Casimir bounds for a Heisenberg magnet on an infinite decorated chain of three sites per cell

Site i has spin sᵢ and spin vector Sᵢ (ħ = 1). H is the sum of h over all shifts of the site numbers by multiples of 3. Enclose the ground-state energy per cell, e₀, for
  (a) h = S₁·S₂ + S₁·S₃ + S₁·S₄ + S₂·S₄ + S₃·S₅, with spin 1/2 on sites 1 and 2; 3/2 on site 3
  (b) h = 2S₁·S₂ + 2S₁·S₃ + S₁·S₄ + S₂·S₄ + S₃·S₅, with spin 2 on sites 1 and 2; 1 on site 3

Bounds are rounded outwards (lower ones down, upper ones up). Percentages come from the rounded numbers as printed.

(a) Giving each term its own lowest eigenvalue, e₀ ≥ −19/4. Larger blocks can do better, and the addition of angular momenta solves some of them. Translates of a term count as the same term.

If the spins of two groups of sites add up to p ≥ q, the scalar product of their spin vectors is at least −q(p + 1). Allowing stars (a site with some of its neighbours), write h as the sum of the left sides in
  (1/2)S₄·(S₁ + S₂ + S₅ + S₆ + S₇) ≥ −(1/2)·(1/2)·(9/2) = −9/8
  (1/2)S₅·(S₃ + S₄ + S₇) ≥ −(1/2)·(1/2)·(7/2) = −7/8
  (1/2)S₃·(S₁ + S₅) ≥ −(1/2)·1·(5/2) = −5/4
The shared terms add up: (1/2)·2 = 1 for S₁·S₄; 1/2 + 1/2 = 1 for S₂·S₄, S₁·S₂, S₁·S₃, S₃·S₅. So e₀ ≥ −13/4 = −3.25. Allowing fully connected groups gains nothing. Allowing bipartite blocks (two groups with every bond between them) gains nothing.

For an upper bound, take the state, repeated every six sites, with
  S₃ and S₁ + S₅ (spin 1) coupled to spin 1/2 up, with scalar product −5/2 and ⟨S₁ᶻ⟩ = ⟨S₅ᶻ⟩ = −1/6, ⟨S₃ᶻ⟩ = 5/6
  S₆ and S₄ + S₈ (spin 1) coupled to spin 1/2 down, with scalar product −5/2 and ⟨S₄ᶻ⟩ = ⟨S₈ᶻ⟩ = 1/6, ⟨S₆ᶻ⟩ = −5/6
In a group of sites at its largest spin p, Sᵢ acts as sᵢ/p times the group's spin, and an inner bond gives sᵢsⱼ. The moments follow from a rule: if spins p and q are coupled to total spin S with Sᶻ = S, the first has the mean z component [S(S+1) + p(p+1) − q(q+1)]/(2S + 2). A bond between separate factors of the state gives ⟨Sᵢᶻ⟩⟨Sⱼᶻ⟩. Two cells give e₀ ≤ [(−1/6)·(1/6) − 5/4 + (−1/6)·(1/6) + (1/6)·(1/6) − 5/4 + (1/6)·(−1/6) − 5/4 + (1/6)·(−1/6) + (−1/6)·(−1/6) − 5/4]/2 = −91/36 ≤ −2.5277.

Hence −3.25 ≤ e₀ ≤ −2.5277, a gap of 29% of the trial energy's depth below the spectrum's mean (at 0). A ring of 9 sites gives −2.775 (uncertified).

(b) Term by term, e₀ ≥ −33.

Allowing stars, write h as the sum of the left sides in
  (1/2)S₁·(S₂ + S₃) ≥ −(1/2)·2·4 = −4
  (1/2)S₄·(S₂ + S₅ + S₆) ≥ −(1/2)·2·6 = −6
  (1/2)S₄·(S₁ + S₂ + S₅ + S₆ + S₇) ≥ −(1/2)·2·10 = −10
  (1/2)S₅·(S₃ + S₄) ≥ −4
  (1/2)S₃·(S₁ + S₅) ≥ −(1/2)·1·5 = −5/2
Here 1/2 + 1/2 + 1/2 + 1/2 = 2 for S₁·S₂, S₁·S₃; 1/2 + 1/2 = 1 for S₂·S₄, S₃·S₅; (1/2)·2 = 1 for S₁·S₄. So e₀ ≥ −53/2 = −26.5.

Over all pairs of a group with total spin S, Σ Sᵢ·Sⱼ = [S(S+1) − Σ sᵢ(sᵢ+1)]/2. Allowing fully connected groups, write h as the sum of the left sides in
  S₁·(S₂ + S₃) ≥ −2·4 = −8
  S₃·(S₁ + S₅) ≥ −1·5 = −5
  S₁·S₂ + S₁·S₄ + S₂·S₄ ≥ (0 − 3·6)/2 = −9
Here 1 + 1 = 2 for S₁·S₂, S₁·S₃. So e₀ ≥ −22. Allowing bipartite blocks gains nothing.

For an upper bound, take the state, repeated every six sites, with
  S₁ and S₂ + S₃ (spin 3) coupled to spin 1 up, with scalar product −8 and ⟨S₁ᶻ⟩ = −1, ⟨S₂ᶻ⟩ = 4/3, ⟨S₃ᶻ⟩ = 2/3
  S₅ + S₆ (spin 3) and S₄ coupled to spin 1 down, with scalar product −8 and ⟨S₄ᶻ⟩ = 1, ⟨S₅ᶻ⟩ = −4/3, ⟨S₆ᶻ⟩ = −2/3
Two cells give e₀ ≤ [2·(−16/3) + 2·(−8/3) − 1 + 4/3 + (2/3)·(−4/3) + 2·(−16/3) + 2·(−8/3) − 1 + (−4/3)·(−1) + (−2/3)·(4/3)]/2 = −149/9 ≤ −16.5555.

Hence −22 ≤ e₀ ≤ −16.5555, a gap of 33% of the trial energy's depth below the spectrum's mean (at 0).